Cutting a seven-site cluster with 10 bonds into fragments: lower bounds in the attractive Hubbard model

The seven sites have one orbital each, and the 10 bonds are 1–2–…–7, 1–6, 1–7, 2–7 and 4–7. The Hamiltonian is H = −t Σ hᵢⱼ + U Σ nᵢ↑nᵢ↓, where hᵢⱼ = Σσ (c†ᵢσ cⱼσ + h.c.) hops along a bond. Here t = 1 and U = −6, so energies are in units of t.

We bound E₀, the lowest energy of this finite lattice model with nine electrons, using interacting pieces of at most six sites.

Bounds are rounded outwards (lower ones down, upper ones up). Gaps and percentages come from the printed numbers.

From above, the best determinant found gives −27.681 and a Lanczos vector of spin 1/2 over 735 determinants gives E₀ ≤ −28.654, with a hopping energy of −6.40. For a lower bound, put xᵢ = nᵢ − 1 and qᵢ = xᵢ²/2. Since Σxᵢ = 2, the on-site terms equal −6Σqᵢ − 6, and any multiple μ(Σxᵢ − 2) can be subtracted. If H is cut into pieces, E₀ is at least the sum of their lowest eigenvalues, each taken over all electron numbers N and spins S (Anderson's bound).

Start with the stars (a site and its neighbours). A piece that lies inside a larger one is dropped. Each term is shared equally among those of the six pieces that contain it. Here μ = 0.6, which leaves a constant of −4.8. Like pieces share a row.

piece | how many | N, S | energy ≥
−0.5(h₁₂ + h₂₃ + h₂₇) − (1/3)h₁₇ − 2(q₁ + q₂ + q₃) − 1.5q₇ − 0.2(x₁ + x₂ + x₃) − 0.15x₇ | 2 | 6, 0 | −4.869
−0.5(h₁₂ + h₁₆ + h₂₇ + h₄₇ + h₆₇) − (1/3)h₁₇ − 2(q₁ + q₂ + q₆) − 1.5(q₄ + q₇) − 0.2(x₁ + x₂ + x₆) − 0.15(x₄ + x₇) | 1 | 6, 0 | −6.212
−0.5(h₂₃ + h₃₄) − 2(q₂ + q₃) − 1.5q₄ − 0.2(x₂ + x₃) − 0.15x₄ | 2 | 4, 0 | −3.575
−0.5(h₃₄ + h₄₅ + h₄₇) − 2(q₃ + q₅) − 1.5(q₄ + q₇) − 0.2(x₃ + x₅) − 0.15(x₄ + x₇) | 1 | 6, 0 | −4.789

So E₀ ≥ −4.8 − 2×4.869 − 6.212 − 2×3.575 − 4.789 = −32.689. The pieces' ground states disagree: ⟨h₁₇⟩ is −0.16 in {1, 2, 3, 7} but 0.55 in {1, 2, 4, 6, 7} (the symmetry-averaged trial state has 0.78), and ⟨q₇⟩ is 0.360 in {1, 2, 4, 6, 7} but 0.451 in {1, 5, 6, 7} (the trial state has 0.378). Moving a little of a term to the piece where it contributes the higher energy raises the sum.

The next table tunes the shares, then adds a free-electron piece that spans the whole graph (its minimum is −Σ|one-electron levels|), and then lets overlapping pieces trade terms Sᵢ·Sⱼ, xᵢxⱼ and longer hops that cancel in the sum. Each entry has its own tuned μ.

pieces | how many | sites in each | equal | tuned | free piece | trades | gap/hopping energy | seconds
bonds | 10 | 2 | −36.57 | −35.96 | −33.57 | −33.57 | 77% | 1.3
stars | 6 | 3–5 | −32.65 | −31.21 | −31.21 | −30.99 | 37% | 3.2
connected triples | 16 | 3 | −34.62 | −32.35 | −32.23 | −31.87 | 50% | 4.2
triangles and squares | 4 | 3–4 | −32.13 | −31.73 | −31.72 | −31.67 | 47% | 0.8
connected sets of four | 21 | 4 | −33.05 | −31.16 | −31.16 | −30.99 | 37% | 12
fused triangles and squares (joined in pairs where they share a bond) | 4 | 4–6 | −31.24 | −30.78 | −30.78 | −30.57 | 30% | 12

For the fused triangles and squares, the three steps remove 18%, 0% and 8% of the equal shares' gap.

Here is a whole certificate on the fused triangles and squares, with the shares from the column “tuned” rounded. Here μ = 0.5, which leaves a constant of −5. Copies are images under the symmetry (2↔6, 3↔5). A piece's slack is its mean in the symmetry-averaged trial state less its bound.

piece | copies | N, S | energy ≥ | slack
−0.4h₁₂ − 0.2(h₁₇ + h₃₄) − 0.6h₂₃ − 0.5h₂₇ − 0.1h₄₇ − 0.4q₁ − 4.6q₂ − 2.8q₃ − 0.1q₄ − 1.4q₇ − 0.1(x₁ + x₄ + x₇) − 0.3x₂ − 0.2x₃ | 2 | 6, 0 | −5.618 | 0.560
−0.6(h₁₂ + h₁₆ + h₁₇) − 0.3(h₂₇ + h₆₇) − 5.2q₁ − 1.1(q₂ + q₆ + q₇) − 0.3(x₁ + x₇) − 0.1(x₂ + x₆) | 1 | 6, 0 | −5.341 | 0.526
−0.4(h₂₃ + h₅₆) − 0.2(h₂₇ + h₆₇) − 0.8(h₃₄ + h₄₅ + h₄₇) − 0.3(q₂ + q₆) − 3.2(q₃ + q₅) − 5.8q₄ − 2.1q₇ − 0.1(x₂ + x₆) − 0.3(x₃ + x₄ + x₅) | 1 | 10, 0 | −9.301 | 0.577

So E₀ ≥ −5 − 2×5.618 − 5.341 − 9.301 = −30.878. The slacks of all copies add up to 2.223, which is this certificate's gap up to rounding, and 50% of that lies in the piece on {1, 2, 3, 4, 7} and its image. The best entry in the table of all the cuts gives −30.57 ≤ E₀ ≤ −28.654.